Lowest energy at 2 flux quanta per cell in a rectangular lattice with plane group p2mg

A spinless charge in the infinite plane has H = (−i∇ − A)² + V, with

V = −0.05 C₁ + 0.05 C₂
C₁ = cos y
C₂ = sin x sin 2y

The coordinates are the phases bᵢ·r of the cell's reciprocal basis, so ∇² = ∂x² + 0.5∂y², with energies in units of ħ²b₁²/2m. Reciprocal vectors G = (h, j) have integer entries, and |G|² = h² + 0.5j². Lengths are in units of 1/b₁. The field B = curl A is uniform, and B times the cell's area is 2π × 2. Bound the bottom E₀ of the spectrum.

Bounds are rounded outwards (lower ones down, upper ones up) unless marked ≈, and the factors exp(−X/2) and √(1 − exp(−X)) below are rounded up. Percentages come from the printed numbers.

The cell's area is 4π²/√0.5, so B ≈ 0.2250791, and without V the Landau levels are (2n + 1)B. Term by term V ≥ −(0.05×1 + 0.05×1) = −0.1, and subdividing the cell proves V ≥ v = −0.0881. Hence E₀ ≥ B + v ≥ 0.1369. By the diamagnetic inequality, E₀ is also at least its value with no field, which plane waves put above −0.0027. To mix the two, let K = (−i∇ − A)² ≥ B and write H = 0.9K + (0.1K + V). The bracket is at least the bottom of −0.1∇² + V, which plane waves put above −0.0213. So E₀ ≥ 0.9B − 0.0213 ≥ 0.1812, better than either.

Let P project on the lowest Landau level. It turns a wave exp(iG·r) into exp(−X/2) times a unitary, with X = |G|²/2B. These are the waves of V and V²:

wave | G² | sum of coefficients' sizes ≤ | X | exp(−X/2) ≤
C₁ | 0.5 | 1 | 1.1107 | 0.574
C₂ | 3 | 1 | 6.66 | 0.036
C₃ = sin x sin y | 1.5 | 1 | 3.3322 | 0.189
C₄ = cos 2y | 2 | 1 | 4.44 | 0.109
C₅ = cos 2x | 4 | 1 | 8.89 | 0.012
C₆ = sin x sin 3y | 5.5 | 1 | 12.2 | 0.003
C₇ = cos 4y | 8 | 1 | 17.8 | 0.001
C₈ = cos 2x cos 4y | 12 | 1 | 26.7 | 0.001

So ‖PVP‖ ≤ 0.05×0.574 + 0.05×0.036 = 0.0305. Each wave leaks out of the level with amplitude √(1 − exp(−X)), so the squared coupling to higher levels is at most (0.05×0.819 + 0.05×1)² ≤ 0.00828. It's also at most ‖PV²P‖, and
V² = 0.001875 − 0.0025 C₃ + 0.00125 C₄ − 0.000625 C₅ − 0.0025 C₆ − 0.000625 C₇ + 0.000625 C₈
makes that at most 0.001875 + 0.0025×0.189 + 0.00125×0.109 + 0.000625×0.012 + 0.0025×0.003 + 0.000625×0.001 + 0.000625×0.001 ≤ 0.00250. The two blocks of H are at least B − 0.0305 ≥ 0.19457 and 3B + v ≥ 0.58713. The 2×2 matrix with that diagonal and squared coupling 0.0025 gives E₀ ≥ 0.1883, the best so far. From above, the level's Gaussian state damps each wave by exp(−X). Centred at (0, 0)π, where C₁ ≈ 1.00 and C₂ ≈ 0, it gives E₀ ≤ 0.2087.

The unitaries for (1, 0) and (0, 1) commute up to exp(±2πi × 1/2), so they reduce to 2×2 clock and shift matrices, times phases exp(iθ₁) and exp(iθ₂). Now let P keep N levels. At each θ, Ritz's method gives an upper bound. Any E < (2N + 1)B + v is a lower one if no eigenvalue falls below it on subtracting [PV²P − (PVP)²]/[(2N + 1)B + v − E] (Schur). The best state's energy is stationary in θ, so a grid of half-spacing δ misses it by at most ½Σ|V(G)|(|h| + |j|)²δ² ≈ 0.250δ², an allowance that the lower bounds include.

N | (2N + 1)B + v | E₀ ≥ | E₀ ≤ | width/(B − E₀) | allowance for θ | time
1 | 0.59 | 0.1933 | 0.1964 | 10% | 2.4×10⁻⁵ | 2.3 s
2 | 1.04 | 0.1949 | 0.1964 | 5.1% | 2.4×10⁻⁵ | 2.0 s
4 | 1.94 | 0.19539 | 0.19578 | 1.3% | 2.4×10⁻⁵ | 2.2 s
8 | 3.74 | 0.195519 | 0.195603 | 0.28% | 2.4×10⁻⁵ | 2.4 s
32 | 14.54 | 0.195531 | 0.195555 | 0.081% | 2.4×10⁻⁵ | 12 s

So 0.195531 ≤ E₀ ≤ 0.195555, and the lattice lowers the energy by between 0.029524 and 0.029549. The lowest level's upper bound alone finds 97% of the proved 0.029524. At other fields:

flux quanta | B | E₀ | B − E₀
0 | 0 | [−0.0027, −0.0026] | [0.0026, 0.0027]
1 | 0.11254 | [0.0932, 0.0942] | [0.0183, 0.0194]
2 | 0.2250791 | [0.195531, 0.195555] | [0.029524, 0.029549]
4 | 0.45016 | [0.4106, 0.4107] | [0.0394, 0.0396]